Moment hierarchy for a compass-type model on a six-coordinated trigonal net, K = (0.3, 1)

Spins 1/2 with Pauli matrices σ = (X, Y, Z) sit on an infinite six-coordinated trigonal net. Its 3D cell has three sites (A1 to A3), and A2(0,−1,0) is A2 shifted by (0,−1,0) cells. Each cell's nine bonds form two symmetry classes:
class 1, K₁ = 0.3: x-bonds A1–A2(0,−1,0), A1–A2(1,1,0), A1–A3, A1–A3(1,−1,0), A2–A3(1,0,1), A2–A3(−1,−1,1) (making separate nets)
class 2, K₂ = 1: y-bonds A1–A2, A1–A3(0,−1,0), A2–A3(0,−1,1) (making chains)
H = Σ K σᵞᵢσᵞⱼ counts each bond once. Here γ is the bond's own axis. Bound the ground-state energy per site, e.

Bounds and proved ranges are rounded outwards (lower ends down, upper ends up). Gaps and percentages come from the printed numbers.

Let k₁, k₂ be the means of ⟨σᵞσᵞ⟩ over each class. Then e = 0.6 k₁ + k₂. Squares give a first bound. Products are symmetrized, so that anticommuting strings cancel, and a string outside H is bounded by ±1.
Call A1 site 0 and A3, A2(0,−1,0), A2(1,1,0), A3(1,−1,0), A2, A3(0,−1,0) sites 1 to 6, with T₁ = X₀X₁+X₀X₂+X₀X₃+X₀X₄ and T₂ = Y₀Y₅+Y₀Y₆. For V = 2.3 + 0.3 T₁ + T₂,
  0 ≤ V² = 5.29 + 1.38 T₁ + 4.6 T₂ + 0.09 T₁² + 0.6 T₁T₂ + T₂².
On average T₁ = 4k₁, T₂ = 2k₂, T₁² ≤ 16, T₁T₂ = 0 and T₂² ≤ 4, so 5.52 k₁ + 9.2 k₂ ≥ −10.73.
Multiplying by 5/46 gives e ≥ −1.1664.

Any state bounds e from above. These repeat a unit along the given cell vectors, perhaps with commuting or disjoint gates on top, so that interval arithmetic can evaluate them on the infinite lattice.
optimized unit | repeated by | e ≤
six unentangled spins | (1,0,0) (0,1,0) (0,0,2) | −1 + 10⁻⁶
six spins with 18 commuting gates exp(−iθSᶻSᶻ), one a bond, in local axes | (1,0,0) (0,1,0) (0,0,2) | −1.0223
one 12-site cluster | (2,3,−1) (1,0,0) (0,1,1) | −1 + 10⁻⁶
one 12-site cluster joined by two 4-site gates | (2,2,0) (1,−1,0) (0,1,1) | −1.0018

The matrix ⟨P†Q⟩ over any list of operators is positive semidefinite in every state. A ground state averaged over symmetries keeps its energy, so entries can be equated under translations and 6 point operations, and many vanish or coincide by spin symmetries and time reversal. Optimizing over the remaining entries, or moments, is a semidefinite program, whose dual certificate is verified in interval arithmetic. The list is centred on A1, with 1 included, and reach is the sum of an operator's sites' distances from the centre, in bonds. For example, with A1, A3, A2, A2(0,−1,0) as sites 0 to 3, the matrix's real part includes
P \ Q | X₀ | X₁ | X₃ | iZ₀Y₂
X₀ | 1 | k₁ | k₁ | k₂
X₁ | k₁ | 1 | ⟨X₁X₃⟩ | 0
X₃ | k₁ | ⟨X₁X₃⟩ | 1 | 0
iZ₀Y₂ | k₂ | 0 | 0 | 1

rung | operators added (how many) | moments | e ≥ | relative gap to −1.0223 | uncertified k₁, k₂ | seconds
1 | X, Y, Z to reach 1 (21); H's own bond strings to reach 1 (6) | 7 | −1.1662 | 14% | −0.51, −0.86 | <0.1
2 | X, Y, Z to reach 3 (309); H's own bond strings to reach 3 (36) | 280 | −1.1662 | 14% | −0.51, −0.86 | 0.1
3 | other Pauli strings on bonds to reach 3 (288) | 392 | −1.0338 | 1.1% | −0.13, −0.95 | 0.2
4 | products of spins two steps apart to reach 2 (369) | 908 | −1.0308 | 0.83% | −0.12, −0.96 | 0.6
5 | three-spin products to reach 2 (405) | 1102 | −1.0298 | 0.73% | −0.12, −0.96 | 0.9
6 | X, Y, Z to reach 4 (705); other Pauli strings on bonds to reach 5 (1296); three-spin products to reach 4 (1323) | 4323 | −1.0259 | 0.35% | −0.10, −0.97 | 23
Three-spin products live on connected triples.

Starting from rung 5's −1.0298, each group of operators is either dropped or extended by one shell, and the extensions' gains were used to choose rung 6:
operators | e ≥ if dropped | next reach (how many) | moments | e ≥ if extended
X, Y, Z | −1.0406 | 4 (705) | 2028 | −1.0288
H's own bond strings | −1.0303 | 5 (162) | 2666 | −1.0287
other Pauli strings on bonds | −1.0357 | 5 (1296) | 1829 | −1.0277
products of spins two steps apart | −1.0320 | not run | – | –
three-spin products | −1.0308 | 3 (1215) | 1643 | −1.0285
Dropping X, Y, Z costs most, 0.0108 or 144% of that rung's gap. Of the extensions that were run, that of other Pauli strings on bonds gains most, 0.0021 or 28% of that rung's gap.

Rung 6 raises the −1.1664 worked out above to −1.0259, with a separate certificate that isn't printed. So −1.0259 ≤ e ≤ −1.0223, which is 0.0223 to 0.0259 below the unentangled state's −1. Diagonalizing 12 sites with periods (2,2,0) (1,0,1) (1,0,−1) gives an uncertified −1.0214, which the upper bound rules out for the infinite lattice. Minimizing and maximizing a mean under rung 5 and e ≤ −1.0223 bounds it too.
symmetry-averaged mean | rung 6, uncertified | best trial state | proved range
k₁ | −0.099 | −0.074 | −0.201 to −0.053
k₂ | −0.966 | −0.978 | −0.991 to −0.901

At other values of K₁, rung 5 and a state with commuting gates, its repeating unit and angles chosen afresh for each row, give these bounds, beside the rung's uncertified means:
K₁ | e ≥ | e ≤ | relative gap | k₁ | k₂
−0.3 | −1.0298 | −1.0223 | 0.73% | 0.12 | −0.96
−0.1 | −1.0028 | −1.0024 | 0.040% | 0.03 | −1.00
0.1 | −1.0028 | −1.0024 | 0.040% | −0.03 | −1.00
0.5 | −1.1655 | −1.0610 | 9.8% | −0.72 | −0.44
0.7 | −1.5029 | −1.4878 | 1.0% | −0.91 | −0.23
1.1 | −2.2609 | −2.2564 | 0.20% | −0.97 | −0.13